Free energy of the four-level solid-on-solid model on the square lattice

The infinite square lattice has a site at each integer (x,y). Bonds join sites that differ by (1,0) or (0,1). Each site has a height h = 0 to 3, with steps gᵢⱼ = |hᵢ − hⱼ|, and eᵢ is 1 at either wall (h = 0 or 3) and 0 between them. The Boltzmann weight has a factor (1/2)^gᵢⱼ for each bond and (3/2)^eᵢ for each site. Z sums these weights on a box of N sites with free boundaries. Bound p = lim (ln Z)/N, which is −βf per site.

Bounds are rounded outwards (lower ones down, upper ones up). Gaps and percentages come from the printed numbers.

Give the states 0, 1, 2, 3 independent probabilities (1538/1633, 88/1633, 6/1633, 1/1633) on every site. By Gibbs–Bogoliubov, p is at least any state's entropy plus its mean log weight, here 0.2390 + 0.2387 ln(1/2) + 0.9424 ln(3/2), so p ≥ 0.4556.

Order the sites by y, then x, and write the weight as a product of one factor W per site, which depends on that site and on a few earlier ones, its shield. Summing over the last site turns its W into a number R(shield), and so on backwards, so each site multiplies Z by between min R and max R. Moving a positive factor from some sites in one W to their translates in another leaves p unchanged, and can make R more even. Site 0 is the origin, and its shield is the first k of 1, 2, … = (−1,0), (0,−1), (1,−1), (2,−1), (3,−1), (−2,0), (4,−1). Shield states are listed up to reflecting the heights.

With nothing moved, only the sites that interact with site 0 matter.
W = (1/2)^(g₀₁ + g₀₂) · (3/2)^e₀, so R(00) = 3/2 + 1/4 + 1/16 + 3/128 = 235/128, R(01) = R(10) = 3/4 + 1/2 + 1/8 + 3/64 = 91/64, R(02) = R(13) = 3/8 + 2×1/4 + 3/32 = 31/32, R(03) = 2×3/16 + 2×1/8 = 5/8, R(11) = 3/8 + 1 + 1/4 + 3/32 = 55/32, R(12) = 2×3/16 + 2×1/2 = 11/8.
Hence 5/8 ≤ e^p ≤ 235/128, and −0.471 ≤ p ≤ 0.608.

At k = 2, move factors from 1 to 0 and 2 to 0.
W = (1/2)^(g₀₁ + g₀₂) · (3/2)^e₀ · (3/5)^(2e₀ − e₁ − e₂), so R(00) = 1.500 + 0.694 + 0.174 + 0.023 = 2.391, R(01) = R(10) = 0.4500 + 0.8333 + 0.2083 + 0.0281 ≈ 1.520, R(02) = R(13) = 0.225 + 2×0.417 + 0.056 = 1.115, R(03) = 2×0.1875 + 2×0.3472 ≈ 1.069, R(11) = 0.135 + 1 + 0.250 + 0.034 = 1.419, R(12) = 2×0.0675 + 2×0.5000 = 1.135.
Hence, rounding outwards, 1.069 ≤ e^p ≤ 2.392, and 0.066 ≤ p ≤ 0.873.

At k = 3, move factors from 1 to 0; 2 to 0; 3 to 0; 1,2 to 0,3 and 2,3 to 1,0.
W = (1/2)^(g₀₁ + g₀₂) · (3/2)^e₀ · (4/5)^(e₀ − e₁) · (5/6)^(2e₀ − e₂ − e₃) · (5/7)^(g₀₃ − g₁₂) · (8/9)^(g₀₁ − g₂₃). The 32 sums run from R(033) = 0.188 + 0.280 + 0.348 + 0.361 = 1.177 to R(010) = 0.984 + 0.750 + 0.119 + 0.016 = 1.869.
Hence, rounding outwards, 1.177 ≤ e^p ≤ 1.870, and 0.162 ≤ p ≤ 0.626.

Next, arbitrary moved factors are optimized for each side separately, the lower one by a local search, which tries breaking the symmetry only up to k = 6. The upper bound is then the Markov entropy decomposition, which replaces the entropy per site by that of a site given its shield. Gaps are relative to Δ = p + 0.1438, the gain over uniformly random states, which is 0.613 at the midpoint of the best bounds.
k | shield states | p ≥ | p ≤ | gap/Δ | time
2 | 8 | 0.465 | 0.584 | 19% | 0.2 s
3 | 32 | 0.467 | 0.500 | 5.4% | 0.4 s
4 | 128 | 0.467 | 0.479 | 2.0% | 0.6 s
5 | 512 | 0.4670 | 0.4759 | 1.5% | 1 s
6 | 2,048 | 0.4670 | 0.4719 | 0.80% | 8 s
7 | 8,192 | 0.4670 | 0.4711 | 0.67% | 22 s

Adding (1,−1) at k = 3 divides the gap by 3.6, while adding (4,−1) at k = 7 removes 16% of it. The table's best lower bound uses factors that break the symmetry as the product state does. The symmetric ones found give only 0.292. The Bethe approximation, 0.4682, is not excluded by the bounds. At k = 5, the upper bound is 0.608 with nothing moved, 0.5840 with one-site factors, 0.4779 with pairs, 0.4760 with triples and 0.4759 with four-site factors, as with all factors.

The local distribution that attains the k = 7 upper bound has, uncertified, ⟨gᵢⱼ⟩ = 0.174 and ⟨eᵢ⟩ = 0.885, against 0.119 and 0.942 in the product state. With the weight (3/2)^(eᵢ) changed to w^(eᵢ), w = 5/4 gives p ≤ 0.3219 and w = 9/5 gives p ≤ 0.6372. As p is convex in ln w, with slope ⟨eᵢ⟩, chords to p ≥ 0.4670 prove 0.79 ≤ ⟨eᵢ⟩ ≤ 0.94, averaged over sites.